Random springs in a harmonic ABB chain: the zero-point energy

Atoms of mass 1 (A) and 1/4 (B) on the infinite ABB chain (the pattern A, B, B repeats) have one displacement x each. An A site (1/3 of all) has 2 AB bonds, and a B site has 1 AB bond and 1 BB bond. A bond costs ½K(x_i − x_j)², with K = 2 (AB) and 1 (BB), and each site has a tether 4x². Independently, with probability 1/4, each bond has its stiffness multiplied by 1/9.
Bound the quantum ground-state energy per atom, e, with ħ = 1.

Bounds and ranges, including those in percent, are rounded outwards (lower ends down, upper ends up). Gaps and other percentages come from the printed bounds.

Let ξ = 1 or 1/9 be the factor on a bond's stiffness, so that ξ_k = ⟨ξᵏ⟩ = 7/9, 61/81, 547/729, 4921/6561. With D the force-constant matrix in mass-weighted coordinates, e = ½ tr √D per atom. This is 2.774355 to 2.774356 if every ξ = 1, and 2.408554 to 2.408555 if every ξ = 1/9. It is jointly concave in the ξ's and, as a trace norm, jointly convex in their square roots. By Jensen's inequality, the uniform crystal with ξ = 7/9 gives e ≤ 2.6893, and that with ξ = 25/36 = ⟨√ξ⟩² gives e ≥ 2.6563. Raising one ξ lowers D^(−1/2), and with it the slope of e in any other, so e is also concave in the probability. Two pure domains thus give e ≥ 3/4 × 2.774355 + 1/4 × 2.408554 ≥ 2.6829.

At most μ₀ = 1 mode per atom can have ω > 0. The moments μ_k = tr Dᵏ per atom are sums over closed walks on the springs. Staying on one has the weight K(1/m_i + 1/m_j), and stepping to another at the same atom ±K/m (a tether is a spring with one end fixed). Using one bond j times brings a factor ξ_j:
μ₁ = 24 + (28/3)ξ₁ = 844/27
μ₂ = 704 + (1600/3)ξ₁ + 88ξ₂ + (136/3)ξ₁² = 294640/243
μ₃ = 22016 + 24832ξ₁ + 7488ξ₂ + 4160ξ₁² + (2512/3)ξ₃ + 1232ξ₁ξ₂ ≈ 50835.34
μ₄ = 700416 + (3153920/3)ξ₁ + 451584ξ₂ + 263168ξ₁² + (283136/3)ξ₃ + 147968ξ₁ξ₂ + 8032ξ₄ + (45184/3)ξ₁ξ₃ + 8736ξ₂² + (5120/3)ξ₁²ξ₂ ≈ 2195414

Now 2e sums ω over the modes, and μ_k sums ω²ᵏ. By Hölder's inequality, e ≤ ½√(μ₀μ₁) ≤ 2.7955 and e ≥ ½√(μ₁³/μ₂) ≥ 2.5095. Polynomials that are nonnegative for ω ≥ 0 and have no odd power beyond ω, summed over the modes, do better:
(ω − 4)²(ω − 7)²(ω² + 22ω + 149) = ω⁶ − 158ω⁴ + 13605ω² − 74536ω + 116816 ≥ 0, so 149072e ≤ 116816μ₀ + 13605μ₁ − 158μ₂ + μ₃, or e ≤ 2.6924.
ω(ω − 4)²(ω − 7)²(149ω³ + 3278ω² + 25589ω + 74536) = 149ω⁸ − 20154ω⁶ + 987029ω⁴ − 25852400ω² + 58436224ω ≥ 0, so 116872448e ≥ 25852400μ₁ − 987029μ₂ + 20154μ₃ − 149μ₄, or e ≥ 2.6418.

Such polynomials with n double roots need the moments up to μ_2n, and the best roots are Gauss nodes. The moments are exact, from an expansion in the fluctuations of ξ with the listed number of terms.
n | μ_2n/μ_(2n−1) | terms | e ≥ | e ≤ | gap/upper bound | seconds from n − 1 to n
2 | 43.2 | 48 | 2.656 | 2.689 | 1.2% | 0.003
3 | 44.4 | 128 | 2.68399 | 2.68492 | 0.035% | 0.003
4 | 45.2 | 312 | 2.684663 | 2.684845 | 0.0068% | 0.004
5 | 45.9 | 712 | 2.684802 | 2.684825 | 0.00086% | 0.007
6 | 46.4 | 1568 | 2.684822 | 2.684824 | 0.000074% | 0.01
In all, 2.684822 ≤ e ≤ 2.684824.

The random mixture lies 0.071% to 0.072% above two pure domains. At other probabilities, with n = 15:
probability | μ₁ | μ₂ | e ≥ | e ≤ | excess over domains
0.1 | 4388/135 | 1306.9 | 2.738698 | 2.738699 | 0.033% to 0.034%
0.5 | 788/27 | 1058.8 | 2.594005 | 2.594006 | 0.098% to 0.099%
0.75 | 244/9 | 24560/27 | 2.501911 | 2.501912 | 0.076% to 0.077%
0.9 | 388/15 | 822.26 | 2.446047 | 2.446048 | 0.037% to 0.038%